Bounds on ground-state correlations in the Hubbard model on the chain of edge-sharing hexagons at n = 1

Spin-½ electrons move on an infinite one-dimensional lattice with sites A, B, C and D in each cell. Each cell's bonds, with the far end's cell offset in brackets, are of two types:
  α (legs): A–B, C–D, B–A(1), D–C(1)
  β (rungs): A–C
Coordination numbers are 3 for A and C, and 2 for B and D.

  H = −Σ_bonds t T_ij + Σ_sites (U/2) q_i²,

with T_ij = Σ_σ (c†_iσ c_jσ + h.c.) and q_i = n_i − 1. Here t = 1 and U = 3. There is n = 1 electron per site, and e is the ground-state energy per site. What can be proved about ⟨q(B0)²⟩ and ⟨S(A0)·S(B0)⟩, with S_i the spin at i, and about other local means, in any ground state averaged over the translations and point symmetries of H? Sites are named by position, so B1 is site B of cell 1.

Bounds and proved ranges are rounded outwards (lower ends down, upper ends up). Percentages and ratios come from the printed numbers.

Averaging also over spin rotations and the particle–hole symmetry changes none of the means bounded here. The state's expectation values (moments) have the given density, and obey four more kinds of constraint. Minimizing and maximizing a mean over all symmetric moments that do so is a semidefinite program, whose dual certifies the range.

Positivity: ⟨O†O⟩ ≥ 0 for every O on one bond, and for all linear combinations of the following. Operators are taken from windows: those of radius 0 to 3, counted in bonds, around the sites A0 B0 hold 2, 5, 10 and 14 sites. The largest supplies c_i; b_i. That of radius 2 supplies S_i; {n_i, n_i²}; c_i c_i; c†_i c_j; c_i c_j; q_i c_j; S_i c_j; c†_i c_j c_j. Here a pair i, j is a bond; b_iσ = (2n_i,−σ − 1)c_iσ. Adjoints and all spin components are included. Positivity is also imposed for all O on the sites A0 B0 C0 D0. These involve 790 moments and give e ≥ −0.8499.

Energy: a ground state lies below every trial state. Uncorrelated sites, filled at random so as to minimize just the on-site terms, have energy 0. A Hartree–Fock state (local spins up to 0.32, hardly any net spin) gives e ≤ −0.7144. Matrix-product states of bond dimension 16, 40 and 100 give e ≤ −0.7778, −0.7981 and −0.8028. So the moments' energy is held below −0.8028.

Stationarity: ⟨[H, O]⟩ = 0 for every number-conserving O. A search among O of low degree gave 23 independent equations with no new moments, raising the bound to −0.8467. Examples follow. We write P_ij = c†_i↑ c†_i↓ c_j↓ c_j↑ + h.c., X_ij = Σ_σ (c†_iσ c_jσ + h.c.)(n_i,−σ − ½), Y_ij = Σ_σ (c†_iσ c_jσ + h.c.)(n_i,−σ − n_j,−σ)², S_ij = ½ c†_i σ c_j + h.c. (σ being the Pauli matrices) and R_kij = c†_k↑ c†_k↓ (c_i↓ c_j↑ + c_j↓ c_i↑) + h.c.
O = Σ_σ (n_i,−σ − ½) c†_iσ c_jσ − h.c., with i = B1, j = A1, gives after merging equivalent terms
  −1 + 2⟨q(B1)²⟩ − ⟨q(A1) q(B1)⟩ + 4⟨S(A1)·S(B1)⟩ + 2⟨P(A1,B1)⟩ + 1.5⟨Y(A1,B1)⟩ + ⟨X(B1,C1)⟩ + ⟨X(B0,B1)⟩ − 0.5⟨q(B1) T(A1,A2)⟩ + 2⟨S(B1)·S(A1,A2)⟩ + ⟨R(B1,A1,A2)⟩ = 0.
From the best trial state's unrounded means these terms are about −1.00, 0.53, 0.10, −0.89, 0.20, 1.15, 0.03, 0.05, 0.11, −0.50 and 0.22, which cancel to two decimals. Without stationarity, the moments found at the lowest and highest ⟨q(B0)²⟩ make it −0.87 and 0.76.
O = Σ_σ (n_i,−σ − ½) c†_iσ c_jσ − h.c., with i = A1, j = B1, gives after merging equivalent terms
  −1 + 2⟨q(A1)²⟩ − ⟨q(A1) q(B1)⟩ + 4⟨S(A1)·S(B1)⟩ + 2⟨P(A1,B1)⟩ + 1.5⟨Y(A1,B1)⟩ + ⟨X(A1,A2)⟩ − 0.5⟨q(A1) T(B1,C1)⟩ + 2⟨S(A1)·S(B1,C1)⟩ + ⟨R(A1,B1,C1)⟩ − 0.5⟨q(A1) T(B0,B1)⟩ + 2⟨S(A1)·S(B0,B1)⟩ + ⟨R(A1,B0,B1)⟩ = 0.
From the best trial state's unrounded means these terms are about −1.000, 0.659, 0.098, −0.891, 0.195, 1.147, 0.006, 0.095, −0.398, 0.190, 0.108, −0.430 and 0.216, with sum −0.005. Without stationarity, the moments found at the lowest and highest ⟨q(B0)²⟩ make it −0.62 and 0.31.
O = Σ_σ (n_i,−σ − ½) c†_iσ c_jσ − h.c., with i = C0, j = A0, gives after merging equivalent terms
  −1 + 2⟨q(A0)²⟩ − ⟨q(A0) q(C0)⟩ + 4⟨S(A0)·S(C0)⟩ + 2⟨P(A0,C0)⟩ + 1.5⟨Y(A0,C0)⟩ + 2⟨X(A0,D0)⟩ − ⟨q(C0) T(A0,D0)⟩ + 4⟨S(C0)·S(A0,D0)⟩ + 2⟨R(C0,A0,D0)⟩ = 0.
From the best trial state's unrounded means these terms are about −1.00, 0.66, 0.07, −0.58, 0.15, 0.88, 0.05, 0.19, −0.80 and 0.38, which cancel to two decimals. Without stationarity, the moments found at the lowest and highest ⟨q(B0)²⟩ make it −0.10 and 0.003.

Stability: the state is a ground state of H − μN for some chemical potential μ, so ⟨O†[H − μN, O]⟩ ≥ 0. This is imposed for linear combinations of one-site operators from the window of radius 2. Particle–hole symmetry allows μ = 0, so they may add or remove particles. For Hermitian O it is the sum rule ⟨[O, [H, O]]⟩ ≥ 0:
  O = q(B0) gives 2⟨T(A0,B0)⟩ ≥ 0.

The table has the proved ranges as constraints are added, and then as some are weakened again.
constraints | ⟨q(B0)²⟩ | ⟨S(A0)·S(B0)⟩ | seconds
single bonds and energy | 0.023 to 0.817 | −0.728 to 0.050 | <0.1
positivity and energy | 0.146 to 0.382 | −0.352 to −0.137 | 3
+ stationarity | 0.204 to 0.336 | −0.328 to −0.156 | 3
+ stability | 0.204 to 0.336 | −0.328 to −0.156 | 3
all four, with the mean-field ceiling −0.7144 | 0.158 to 0.389 | −0.366 to −0.072 | 3
no energy ceiling | 0.051 to 0.389 | −0.375 to 0.131 | 2
no energy ceiling and no stability | 0.000 to 1.000 | −0.390 to 0.250 | 2
For ⟨q(B0)²⟩, stationarity narrows the range by 44%. With no ceiling it is 2.6 times as wide, and there stability cuts 66% of the range. For ⟨S(A0)·S(B0)⟩, stationarity narrows the range by 20%. With no ceiling it is 2.9 times as wide, and there stability cuts 21% of the range.

With all constraints, the proved ranges are these, beside uncertified values.
mean | bonds apart | proved range | best trial state | mean field
⟨q(B0)²⟩ | 0 | 0.204 to 0.336 | 0.267 | 0.300
⟨q(A0)²⟩ | 0 | 0.263 to 0.397 | 0.329 | 0.389
⟨T(A0,B0)⟩ | 1 | 0.931 to 1.163 | 1.032 | 1.004
⟨T(A0,C0)⟩ | 1 | 0.451 to 1.066 | 0.873 | 0.908
⟨S(A0)·S(B0)⟩ | 1 | −0.328 to −0.156 | −0.223 | −0.169
⟨S(A0)·S(C0)⟩ | 1 | −0.287 to 0.058 | −0.144 | −0.133
⟨S(A0)·S(D0)⟩ | 2 | −0.199 to 0.157 | 0.055 | 0.075
⟨S(B0)·S(B1)⟩ | 2 | −0.286 to 0.250 | 0.066 | 0.102
⟨S(A0)·S(A1)⟩ | 2 | −0.186 to 0.215 | 0.035 | 0.056
⟨q(A0) q(B0)⟩ | 1 | −0.150 to −0.061 | −0.098 | −0.126
⟨q(A0) q(C0)⟩ | 1 | −0.157 to 0.031 | −0.074 | −0.103
⟨q(A0) q(A1)⟩ | 2 | −0.112 to 0.083 | −0.008 | −0.002
⟨q(B0) q(B1)⟩ | 2 | −0.113 to 0.087 | −0.012 | −0.010
⟨q(A0) q(D0)⟩ | 2 | −0.080 to 0.074 | −0.007 | −0.003
⟨P(A0,C0)⟩ | 1 | −0.014 to 0.138 | 0.074 | 0.103
⟨P(A0,B0)⟩ | 1 | 0.067 to 0.138 | 0.098 | 0.126

The sign of the spin correlation is antiferromagnetic for ⟨S(A0)·S(B0)⟩, and left open for ⟨S(A0)·S(C0)⟩, ⟨S(A0)·S(D0)⟩, ⟨S(B0)·S(B1)⟩ and ⟨S(A0)·S(A1)⟩. The ranges exclude none of the mean-field values. The energy itself is known to 5.5% of the 0.8028 gained over the uncorrelated sites: −0.8467 ≤ e ≤ −0.8028.